Bottom of the lowest band, from local energies, in an orthorhombic lattice with space group Pnma

A particle in the infinite continuum has H = −∇² + V, where

V = 2 C₁ + 2.5 C₂ − 2 C₃
C₁ = cos x cos z
C₂ = sin y sin z
C₃ = sin x sin y cos z

The coordinates are the phases bᵢ·r of the cell's reciprocal basis, so ∇² = ∂x² + 1.5∂y² + 2∂z², with energies in units of ħ²b₁²/2m. Reciprocal vectors G = (h, j, l) have integer entries, and |G|² = h² + 1.5j² + 2l². Bound the least energy E₀, which is measured from V's mean.

Bounds are rounded outwards (lower ones down, upper ones up). Percentages come from the printed numbers.

Term by term V ≥ −(2×1 + 2.5×1 + 2×1) = −6.5, and subdividing the cell proves V ≥ v = −3.78. To improve on E₀ ≥ −3.78, write H = (∇ + ∇S)†·(∇ + ∇S) + ε, with S real and periodic. Here ε = V + ∇²S − |∇S|² is the local energy of exp(−S). The first term is nonnegative and annihilates exp(−S), so min ε ≤ E₀ ≤ max ε (Barta).

Build S from C₁, C₂ and C₃. Each symmetrized wave C below has −∇²C = tC, so its coefficient in ∇Cᵢ·∇Cⱼ is that in CᵢCⱼ times (tᵢ + tⱼ − t)/2.

wave | t | size at most
C₁ | 3 | 1
C₂ | 3.5 | 1
C₃ | 4.5 | 1
C₄ = cos 2x | 4 | 1
C₅ = sin 2x sin y | 5.5 | 1
C₆ = cos 2y | 6 | 1
C₇ = cos 2z | 8 | 1
C₈ = sin x sin 2z | 9 | 1
C₉ = cos 2x cos 2y | 10 | 1
C₁₀ = cos x sin y sin 2z | 10.5 | 1
C₁₁ = cos 2x cos 2z | 12 | 1
C₁₂ = sin 2x sin y cos 2z | 13.5 | 1
C₁₃ = cos 2y cos 2z | 14 | 1
C₁₄ = sin x cos 2y sin 2z | 15 | 1
C₁₅ = cos 2x cos 2y cos 2z | 18 | 1

C₁² = 1/4 + (1/4) C₄ + (1/4) C₇ + (1/4) C₁₁, so |∇C₁|² = 3/4 + (1/4) C₄ − (1/4) C₇ − (3/4) C₁₁
C₁C₂ = (1/2) C₁₀, so ∇C₁·∇C₂ = −C₁₀
C₁C₃ = (1/4) C₅ + (1/4) C₁₂, so ∇C₁·∇C₃ = (1/4) C₅ − (3/4) C₁₂
C₂² = 1/4 − (1/4) C₆ − (1/4) C₇ + (1/4) C₁₃, so |∇C₂|² = 7/8 − (1/8) C₆ + (1/8) C₇ − (7/8) C₁₃
C₂C₃ = (1/4) C₈ − (1/4) C₁₄, so ∇C₂·∇C₃ = −(1/8) C₈ + (7/8) C₁₄
C₃² = 1/8 − (1/8) C₄ − (1/8) C₆ + (1/8) C₇ + (1/8) C₉ − (1/8) C₁₁ − (1/8) C₁₃ + (1/8) C₁₅, so |∇C₃|² = 9/16 − (5/16) C₄ − (3/16) C₆ + (1/16) C₇ − (1/16) C₉ + (3/16) C₁₁ + (5/16) C₁₃ − (9/16) C₁₅

For S = s₁C₁ + s₂C₂ + s₃C₃, ε has mean −0.75 s₁² − 0.875 s₂² − 0.5625 s₃², and its terms include C₁ times 2 − 3 s₁, C₂ times 2.5 − 3.5 s₂ and C₃ times −2 − 4.5 s₃.

The coefficients 2/3, 5/7 and −4/9 would make ∇²S cancel V. Tuned for a term-by-term estimate, S = 0.41 C₁ + 0.49 C₂ − 0.44 C₃ gives
ε = −0.4450625 + 0.77 C₁ + 0.785 C₂ − 0.02 C₃ + 0.018475 C₄ + 0.0902 C₅ + 0.0663125 C₆ − 0.0000875 C₇ − 0.0539 C₈ + 0.0121 C₉ + 0.4018 C₁₀ + 0.089775 C₁₁ − 0.2706 C₁₂ + 0.1495875 C₁₃ + 0.3773 C₁₄ + 0.1089 C₁₅.
The waves add up to at most 3.2141 in size, so E₀ ≥ −3.660.

Tuned for the true minimum, S = 0.43 C₁ + 0.49 C₂ − 0.33 C₃ gives
ε = −0.41001875 + 0.71 C₁ + 0.785 C₂ − 0.515 C₃ − 0.01219375 C₄ + 0.07095 C₅ + 0.05043125 C₆ + 0.00940625 C₇ − 0.040425 C₈ + 0.00680625 C₉ + 0.4214 C₁₀ + 0.11825625 C₁₁ − 0.21285 C₁₂ + 0.17605625 C₁₃ + 0.282975 C₁₄ + 0.06125625 C₁₅.
At (0, π/2, π), ε ≈ −1.299, and subdivision proves −1.398 ≤ ε ≤ 1.18 everywhere.

Since min ε is concave in S, it can be maximized numerically, and then proved by subdivision. The listed waves join S in order of their terms' sizes in the last ε above. The shortfall is measured from the upper end of −0.7876 ≤ E₀ ≤ −0.7875, which Ritz's method and a Schur complement give in 597 fully symmetric functions (the ground state is positive, so it has that symmetry).

waves in S | rounded coefficients of C₁, C₂, C₃ | E₀ ≥ | relative shortfall | time
C₁, C₂ and C₃ | 0.42, 0.49, −0.34 | −1.393 | 77% | 92 ms
+ C₁₀, C₁₄ | 0.51, 0.57, −0.37 | −1.176 | 49% | 0.4 s
+ C₁₁, C₁₂, C₁₃ | 0.52, 0.60, −0.41 | −1.102 | 40% | 0.5 s
+ C₄, C₅, C₆, C₇, C₈, C₉, C₁₅ | 0.55, 0.61, −0.40 | −0.924 | 17% | 0.5 s
+ 15 more from the previous row's ε | 0.58, 0.64, −0.42 | −0.833 | 5.8% | 0.9 s

The dual of the first row minimizes the energy over densities subject only to the uncertainty relation ⟨−∇²⟩ ≥ (9/4) ⟨C₁⟩²/⟨3/4 + (1/4) C₄ − (1/4) C₇ − (3/4) C₁₁⟩ and those for other mixtures of C₁, C₂ and C₃. These means are uncertified:

mean of | relaxed density | ground state
C₁ | −0.37 | −0.26
C₂ | −0.38 | −0.28
C₃ | 0.21 | 0.10
−∇² | 0.72 | 0.63

Second-order perturbation theory gives −2²×(1/4)/3 − 2.5²×(1/4)/3.5 − 2²×(1/8)/4.5 ≈ −0.8909, which is provably too low, by about 13% of |E₀|.